Spin-3/2 Ising model on the sodalite net, with J₁, h and D

The infinite sodalite net has sites (2,1,0), (1,2,0), (2,0,1), (0,2,1), (1,0,2), (0,1,2), repeated with periods (2,2,2), (2,−2,2) and (−2,2,2), with metric R² = x² + y² + z². Each site has a doubled spin S = ±1 or ±3, and H = Σ J SᵢSⱼ + Σ D Sᵢ² − Σ h Sᵢ, counting each pair once, with couplings labelled by symmetry class.

class | R² | example | pairs per site
1 | 2 | (2,1,0) to (1,2,0) | 2

Bound the ground-state energy per site, E₀, for (J₁, h, D) = (4, 47, 3), (3, 1, 2) and (−3, 1, 1).

With spatial averages M = ⟨S⟩, Q = ⟨S²⟩ and C = ⟨SᵢSⱼ⟩, the energy per site is E = 2J₁C₁ − hM + DQ. An inequality that holds in every state of a small cluster can be averaged over all the cluster's symmetry images. That makes it a linear constraint on these moments in any configuration, periodic or not. Below, a, b, c, … are the values on a cluster's sites, in order, and brackets give the classes of their pairs. Each step adds a constraint that the last optimum violates, and minimizes E again. The steps were picked from a wider search, with the final certificate known.

For (4, 47, 3), E = −47M + 3Q + 8C₁. Term by term, E ≥ −210 at the moments (M, Q, C₁) = (3, 1, −9).
On the site a (2,1,0), ⟨(a−2)²⟩ = 4 − 4M + Q ≥ 1, as the sum is odd, so L₁ = 3 − 4M + Q ≥ 0. It was −8 at the last optimum; now linear programming gives E ≥ −186 at (3, 9, −9).
On (2,1,0), (1,2,0) [in class 1], (a+b−3)² ≥ 1 gives L₂ = 4 − 6M + Q + C₁ ≥ 0. It was −14; now E ≥ −229/3 at (2/3, 9, −9).
On the sites of L₂, (a+b−1)² ≥ 1 gives L₃ = −2M + Q + C₁ ≥ 0. It was −4/3; now E ≥ −76 at (1, 9, −7).
On the sites of L₂, −3a − 3b + ab ≥ −9 in all 4² states, so L₄ = 9 − 6M + C₁ ≥ 0. It was −4; now E ≥ −56 at (1, 5, −3).
The certificate is E + 56 = (11/4)L₂ + (1/4)L₃ + 5L₄, in which no term is negative. From above, a search of periodic cells suggests S = +3 at (1,2,0), (3,2,0), (2,0,1), (0,1,2), (0,3,2), (2,0,3); otherwise S = −1, with periods (4,0,0), (0,4,0), (0,0,4) (12-site cell). Per cell SᵢSⱼ sums to −72 over 24 pairs, which matches the optimum, so E₀ = −56.
Relative to the ordering energy (a uniformly random configuration’s energy minus this one’s), 15 + 56 = 71, the gap went 217%, 183%, 29%, 28%, 0, and dropping one constraint reopens it to 7.7% (L₂), 1.4% (L₃) or 28% (L₄). For general couplings the multipliers are (h + 4D − 12J₁)/4 on L₂, (12J₁ − h)/4 on L₃ and 2J₁ − D on L₄. Varying h alone, the proof holds for 36 ≤ h ≤ 48. Below 36 the structure is beaten by S = −3 at (1,2,0), (3,2,0), (2,0,1), (0,1,2), (0,3,2), (2,0,3); otherwise S = +3, with periods (4,0,0), (0,4,0), (0,0,4) (12-site cell), with moments (0, 9, −9).

For (3, 1, 2), E = −M + 2Q + 6C₁. With L₁ to L₄, E ≥ −45 at (−3, 3, −9).
On the sites of L₂, (a+b+1)² ≥ 1 gives L₅ = 2M + Q + C₁ ≥ 0. It was −12; now E ≥ −36 at (0, 9, −9).
The certificate is E + 36 = (5/4)L₃ + (3/4)L₅ + 4(9 + C₁). Take S = −3 at (1,2,0), (3,2,0), (2,0,1), (0,1,2), (0,3,2), (2,0,3); otherwise S = +3, with periods (4,0,0), (0,4,0), (0,0,4) (12-site cell). Per cell SᵢSⱼ sums to −216 over 24 pairs, which matches the optimum, so E₀ = −36.
Relative to the ordering energy, 10 + 36 = 46, the gap went 20%, 0, and dropping one constraint reopens it to 20% (L₅). Dropping just L₃ costs nothing. As Q = 9 + (1/2)L₃ + (1/2)L₅ − (9 + C₁), and Q ≤ 9 always, any configuration within ε of E₀ has 9 − (1/4)ε ≤ Q ≤ 9.

For (−3, 1, 1), E = −M + Q − 6C₁. With L₁ to L₅, E ≥ −54 at (1, 1, 9).
On the sites of L₂, (a−b+1)² ≥ 1 gives L₆ = Q − C₁ ≥ 0. It was −8; now E ≥ −48 at (3, 9, 9).
The certificate is E + 48 = L₆ + (3 − M) + 5(9 − C₁). Take S = +3 everywhere. Per cell SᵢSⱼ sums to 108 over 12 pairs, which matches the optimum, so E₀ = −48.
Relative to the ordering energy, 5 + 48 = 53, the gap went 11%, 0, and dropping one constraint reopens it to 11% (L₆). For general couplings the multipliers are D on L₆, h on (3 − M) and −2J₁ − D on (9 − C₁). Varying h alone, the proof holds for h ≥ 0.

The searches whose results were kept took 0.09 s.